Effective mass along ∇x from the ground state's density, in an orthorhombic lattice with space group Pbcm

In the infinite continuum, H = −∇² + (∇²√ρ)/√ρ has ground state √ρ, where

ρ = 1 + 0.7 C₁ − 0.35 C₂ − 0.5 C₃
C₁ = cos x
C₂ = sin x sin y
C₃ = sin x cos y sin z

The coordinates are the phases of the reciprocal basis vectors, in which ∇² = ∂x² + 0.75∂y² + 1.25∂z². For small k along ∇x the lowest band is φ|k|². Bound φ = m/m*, which is also a mean-field condensate's superfluid fraction at this density.

Bounds are rounded outwards (lower ones down, upper ones up). Percentages come from the printed numbers.

For periodic u, the state √ρ exp(iκ(x + u)) has energy κ²J, where J = ⟨ρ|∇(x + u)|²⟩ is a mean over the cell. The best u is exact to order κ², so φ = min J. Subdividing the cell proves 0.07 ≤ ρ ≤ 1.93, so φ ≥ 0.07. By Cauchy–Schwarz, any conserved current also gives a lower bound. A uniform one gives φ ≥ 1/⟨1/ρ⟩ ≥ 0.59, and straight streamlines (Leggett) the mean of each line's harmonic mean, φ ≥ 0.61. At fixed x, ρ averages to 1 + 0.7 cos x, so the best u(x) gives the harmonic mean of that, φ ≤ 0.72.

Any u has a residual r = ∇·ρ∇(x + u), and correcting it would lower J by exactly ⟨r (−∇·ρ∇)⁻¹ r⟩. Replacing ρ there by its extremes puts the minimum between J − R/0.07 and J − R/1.93, where R = ⟨r (−∇²)⁻¹ r⟩. These twelve waves are needed, with −∇²f = tf:

wave | t | mean square
f₁ = sin x | 1 | 1/2
f₂ = cos x sin y | 1.75 | 1/4
f₃ = cos x cos y sin z | 3 | 1/8
f₄ = sin y | 0.75 | 1/2
f₅ = cos y sin z | 2 | 1/4
f₆ = sin 2x | 4 | 1/2
f₇ = cos 2x sin y | 4.75 | 1/4
f₈ = cos 2x cos y sin z | 6 | 1/8
f₉ = sin 2x cos 2y | 7 | 1/4
f₁₀ = sin 2x sin 2y sin z | 8.25 | 1/8
f₁₁ = sin 2x cos 2z | 9 | 1/4
f₁₂ = sin 2x cos 2y cos 2z | 12 | 1/8

∇x·∇C₁ = −f₁, ∇x·∇C₂ = f₂ and ∇x·∇C₃ = f₃. So u = 0 has r = −0.7 f₁ − 0.35 f₂ − 0.5 f₃ and R = 0.7²×(1/2)/1 + 0.35²×(1/4)/1.75 + 0.5²×(1/8)/3 ≈ 0.2729, giving −2.90 ≤ φ ≤ 0.86, which gains nothing from below. Next vary u in f₁, f₂ and f₃.

−∇·(C₁∇f₁) = f₆
−∇·(C₂∇f₁) = −f₇
−∇·(C₃∇f₁) = −f₈
−∇·(C₁∇f₂) = (3/8) f₄ + (11/8) f₇
−∇·(C₂∇f₂) = (1/2) f₆ − (7/8) f₉
−∇·(C₃∇f₂) = (7/8) f₁₀
−∇·(C₁∇f₃) = f₅ + 2 f₈
−∇·(C₂∇f₃) = (19/16) f₁₀
−∇·(C₃∇f₃) = (1/4) f₆ + (7/16) f₉ − (9/16) f₁₁ − (3/4) f₁₂

With coefficients c₁, c₂ and c₃, J = 1 + 0.7 c₁ + 0.175 c₂ + 0.125 c₃ + 0.5 c₁² + 0.4375 c₂² + 0.375 c₃². Near its minimum, u = −0.7 f₁ − 0.2 f₂ − 0.17 f₃ has J ≈ 0.727 and
r = 0.01 f₃ + 0.0525 f₄ + 0.119 f₅ + 0.43375 f₆ + 0.4375 f₇ + 0.588 f₈ + 0.0240625 f₉ − 0.15815625 f₁₀ + 0.0478125 f₁₁ + 0.06375 f₁₂.
Then R ≈ 0.0449 (its largest parts being 52% from f₆, 22% from f₇ and 16% from f₈), so 0.08 ≤ φ ≤ 0.71. The best u has the symmetry of ∇x·∇ρ, and all such waves up to a cutoff give:

symmetrized waves in u | J ≤ | φ ≥ | φ ≤ | width/(1 − φ) | time
5 with t ≤ 3 | 0.73 | 0.11 | 0.71 | 175% | 0.5 ms
12 with t ≤ 6 | 0.68 | 0.52 | 0.67 | 44% | 0.4 ms
27 with t ≤ 11.75 | 0.663 | 0.615 | 0.661 | 13% | 0.5 ms
60 with t ≤ 20.75 | 0.659 | 0.646 | 0.658 | 3.5% | 0.8 ms
135 with t ≤ 36 | 0.6572 | 0.6546 | 0.6571 | 0.73% | 6 ms
302 with t ≤ 63 | 0.65684 | 0.65653 | 0.65683 | 0.087% | 10 ms
616 with t ≤ 102.75 | 0.656797 | 0.656761 | 0.656796 | 0.010% | 39 ms

So 1.522542 ≤ m*/m ≤ 1.522624. Second order in ρ − 1 gives 1 − 0.2729, which is provably too high, by about 20% of 1 − φ. Along ∇y, φ lies in [0.974, 0.975], so that direction is lighter. Along ∇z, φ lies in [0.984, 0.985], so that direction is lighter.

Changing the modulation gives:

ρ | second order | certified φ
1 + 0.35 C₁ − 0.175 C₂ − 0.25 C₃ | 0.932 | [0.928, 0.929]
1 − 0.35 C₂ − 0.5 C₃ | 0.972 | [0.971, 0.972]
1 + 0.7 C₁ − 0.5 C₃ | 0.745 | [0.691, 0.692]
1 + 0.7 C₁ − 0.35 C₂ | 0.738 | [0.682, 0.683]